Weighted clusters for the spin-1/2 J–Q model on the J₁–J₂ body-centred cubic lattice, J = (1, 0.5), Q = 5

Spins 1/2 sit on the infinite J₁–J₂ body-centred cubic lattice. Its 3D cell has one site (A), and A(1,0,0) is A shifted by (1,0,0) cells. Each cell's seven bonds form two symmetry classes:
class 1, J₁ = 1: A–A(1,0,0), A–A(0,1,0), A–A(0,0,1), A–A(1,1,1) (first neighbours, making a connected net)
class 2, J₂ = 0.5: A–A(1,1,0), A–A(1,0,1), A–A(0,1,1) (second neighbours, making separate nets)
H = Σ J Sᵢ·Sⱼ − Q Σ R counts each bond once, with Q = 5 and ħ = 1. Each cell has a term R on the rings A–A(0,0,1)–A(0,1,1)–A(1,1,1), A–A(0,0,1)–A(1,0,1)–A(1,1,1), A–A(0,1,0)–A(0,1,1)–A(1,1,1), A–A(0,1,0)–A(1,1,0)–A(1,1,1), A–A(1,0,0)–A(1,0,1)–A(1,1,1) and A–A(1,0,0)–A(1,1,0)–A(1,1,1). On a ring 1–2–3–4, R = Π₁₂Π₃₄ + Π₁₄Π₂₃, with the singlet projector Πᵢⱼ = 1/4 − Sᵢ·Sⱼ. Bound the ground-state energy per site, e.

Bounds are rounded outwards (lower ones down, upper ones up). Gaps and percentages come from the printed numbers.

Let c₁, c₂ be the means of ⟨S·S⟩ over each class and r that of ⟨R⟩ over the rings. Then e = 4c₁ + 1.5 c₂ − 30r. One bond has S·S = −3/4, 1/4 at total spin 0, 1, with levels −0.75, 0.25 in class 1; −0.375, 0.125 in class 2. R lies between 0 and 3/2. Term by term, e ≥ −4 × 0.75 − 3 × 0.375 − 6 × 7.5 = −49.1250.

Any state bounds e from above. These repeat a unit along the given cell vectors, perhaps with commuting or disjoint gates on top, so that interval arithmetic can evaluate them on the infinite lattice.
optimized unit | repeated by | e ≤
two unentangled spins | (1,1,0) (1,0,1) (0,1,1) | −15.625 + 10⁻⁶
one 16-site cluster | (2,2,0) (2,0,2) (0,2,2) | −16.9434
one 16-site cluster joined by four 4-site gates | (2,2,0) (2,0,2) (0,2,2) | −17.5260

For Anderson's cluster bound, spread one cell's total couplings, 4 for c₁, 1.5 for c₂ and −30 for r, over the matching terms in a cluster, to make an operator W. Averaged over its symmetry copies, ⟨W⟩ = e in the ground state, so e ≥ λ for its lowest eigenvalue λ. The weights can be tuned, and other terms added with weights that cancel over equivalent places, since neither changes that average. These are six of 42 clusters tried with tuned weights, each the best trade-off of bound and simplicity in its size range, except IV, picked as a weaker contrast:
I, a class-2 square with two of its 34 neighbours: A, A(1,1,0), A(1,0,−1), A(0,−1,−1), A(1,0,0), A(0,0,−1)
II, a triangle with five of its 25 neighbours: A, A(1,0,0), A(0,0,−1), A(1,0,−1), A(1,1,0), A(0,−1,−1), A(1,0,1), A(−1,0,−1)
III, a class-2 square with six of its 34 neighbours and one further site: A, A(1,1,0), A(1,0,−1), A(0,−1,−1), A(0,0,−1), A(1,0,0), A(−1,0,−2), A(−1,0,−1), A(0,1,−1), A(0,0,−2), A(−1,−1,−2)
IV, a class-2 bond with ten of its 22 neighbours: A, A(1,1,0), A(−1,−1,0), A(2,2,0), A(−1,0,0), A(0,−1,0), A(0,0,1), A(2,1,0), A(1,2,0), A(1,1,−1), A(−1,−1,−1), A(2,2,1)
V, a class-2 square with nine of its 34 neighbours: A, A(1,1,0), A(1,0,−1), A(0,−1,−1), A(0,0,−1), A(0,1,0), A(1,1,−1), A(−1,−1,−1), A(0,−1,−2), A(−1,0,−1), A(0,1,−1), A(0,0,−2), A(−1,−1,−2)
VI, A with its 14 neighbours: A, A(1,1,0), A(−1,−1,0), A(1,0,1), A(−1,0,−1), A(0,1,1), A(0,−1,−1), A(1,0,0), A(−1,0,0), A(0,1,0), A(0,−1,0), A(0,0,1), A(0,0,−1), A(1,1,1), A(−1,−1,−1)

The table has certified lower bounds on e, with the number of free weights in brackets. The gap is from a row's best bound to the best trial state's energy, relative to 13.7760, that state's depth below the infinite-temperature energy −3.75.
cluster | sites | bonds by class | equal weights | tuned weights | added pair terms | added four-site terms | gap | seconds
I | 6 | 8+5 | −27.3471 | −26.8163 (1) | none free | none free | 67% | <0.1
II | 8 | 10+7 | −27.1680 | −24.8118 (7) | −24.5074 (9) | −23.5063 (26) | 43% | 0.3
III | 11 | 16+14 | −23.4857 | −20.7864 (3) | −20.7019 (4) | −20.5004 (27) | 22% | 2
IV | 12 | 16+11 | −27.3903 | −25.2417 (3) | −25.1242 (4) | −25.1063 (6) | 55% | 1
V | 13 | 24+16 | −22.4359 | −20.4282 (4) | −20.4187 (6) | −20.3313 (67) | 20% | 33
VI | 15 | 32+18 | −21.8970 | −20.3241 (2) | −20.3236 (3) | not run | 20% | 6
On VI, tuned weights close 36% of the gap from −21.8970 and added pair terms 0.011%. The 11 sites of III beat the 12 of IV by 4.6059.

Number the sites of V from 1 to 13. Each row's terms share its weight evenly.
for | terms | equal weight | mean in a ground state of that W | tuned weight
c₁ | 1–5, 2–5, 3–5, 4–5, 5–10, 5–11, 5–12, 5–13 | 4/3 | −0.294 | 43
c₁ | 1–6, 1–8, 2–6, 2–7, 3–7, 3–9, 4–8, 4–9, 6–10, 6–11, 7–11, 7–12, 8–10, 8–13, 9–12, 9–13 | 8/3 | −0.360 | −39
c₂ | 1–2, 1–4, 2–3, 3–4, 10–11, 10–13, 11–12, 12–13 | 0.75 | 0.223 | 2.2
c₂ | 1–10, 2–11, 3–12, 4–13 | 0.375 | 0.243 | 11.9
c₂ | 5–6, 5–7, 5–8, 5–9 | 0.375 | 0.219 | −12.6
r | 5–1–6–2, 5–3–7–2, 8–4–5–1, 9–4–5–3, 10–5–11–6, 12–5–11–7, 13–8–10–5, 13–9–12–5 | −15 | 0.729 | −12.7
r | 5–11–6–2, 5–11–7–2, 8–10–5–1, 9–12–5–3, 10–5–1–6, 12–5–3–7, 13–8–4–5, 13–9–4–5 | −15 | 0.699 | −17.3
Equal weights let r be 0.699 on 5–11–6–2 but 0.729 on the equivalent 5–1–6–2. Tuning gives these two terms the weights −2.2 and −1.6, and both means become 0.652 in a mixture of the tuned W's lowest states. For total Sᶻ = 1/2, 3/2, 5/2, 7/2, 9/2, W's lowest levels are −20.4281, −20.4281, −20.1178, −19.6454, −18.8242, and no other sector goes below the least of them. With these rounded weights, interval Cholesky factorization proves W ≥ −20.4282, so e ≥ −20.4282.

That optimum still tells apart operators that the lattice makes equivalent. Added terms equalize the set below.
added terms | mean beforehand | weight
S·S on 1–3, 2–4, 10–12, 11–13 | 0.246 | −8.15
S·S on 1–11, 1–13, 2–10, 2–12, 3–11, 3–13, 4–10, 4–12 | 0.248 | 9.66
S·S on 6–7, 6–8, 7–9, 8–9 | 0.247 | −1.51
The seven earlier weights are now 42.85, −38.85, 6.74, 7.75, −12.99, −13.36, −16.64. With this rounding, W ≥ −20.4187, so e ≥ −20.4187, a gain of 0.0095.

The best lower bound is the table's entry for VI with added pair terms, whose certificate isn't printed. So −20.3236 ≤ e ≤ −17.5260, which is 1.9010 to 4.6986 below the unentangled state's −15.625.
uncertified mean | optimum of cluster VI | best trial state | difference × coefficient in e
c₁ | −0.3098 | −0.2748 | 0.1400
c₂ | 0.2473 | 0.2259 | −0.0321
r | 0.6485 | 0.5589 | 2.6880
The last column adds up to 2.7959, which differs from cluster VI's gap of 2.7976 owing to rounding.

Retuning cluster V, without added terms, at other values of Q gives these bounds, beside its uncertified means:
Q | e ≥ | c₁ | c₂ | r
2 | −8.6895 | −0.31 | 0.25 | 0.65
3 | −12.6022 | −0.31 | 0.25 | 0.65
4 | −16.5151 | −0.31 | 0.25 | 0.65
6 | −24.3413 | −0.31 | 0.25 | 0.65
7 | −28.2544 | −0.31 | 0.25 | 0.65
9 | −36.0807 | −0.31 | 0.25 | 0.65
Used as a trial state at another Q, the original ground state has energy e + (−6r)(Q − 5), which can't be below that row's bound. Since e ≤ −17.5260, Q = 9 gives r ≤ (−36.0807 + 17.5260)/(−24) ≤ 0.774 and Q = 2 gives r ≥ (−8.6895 + 17.5260)/18 ≥ 0.490.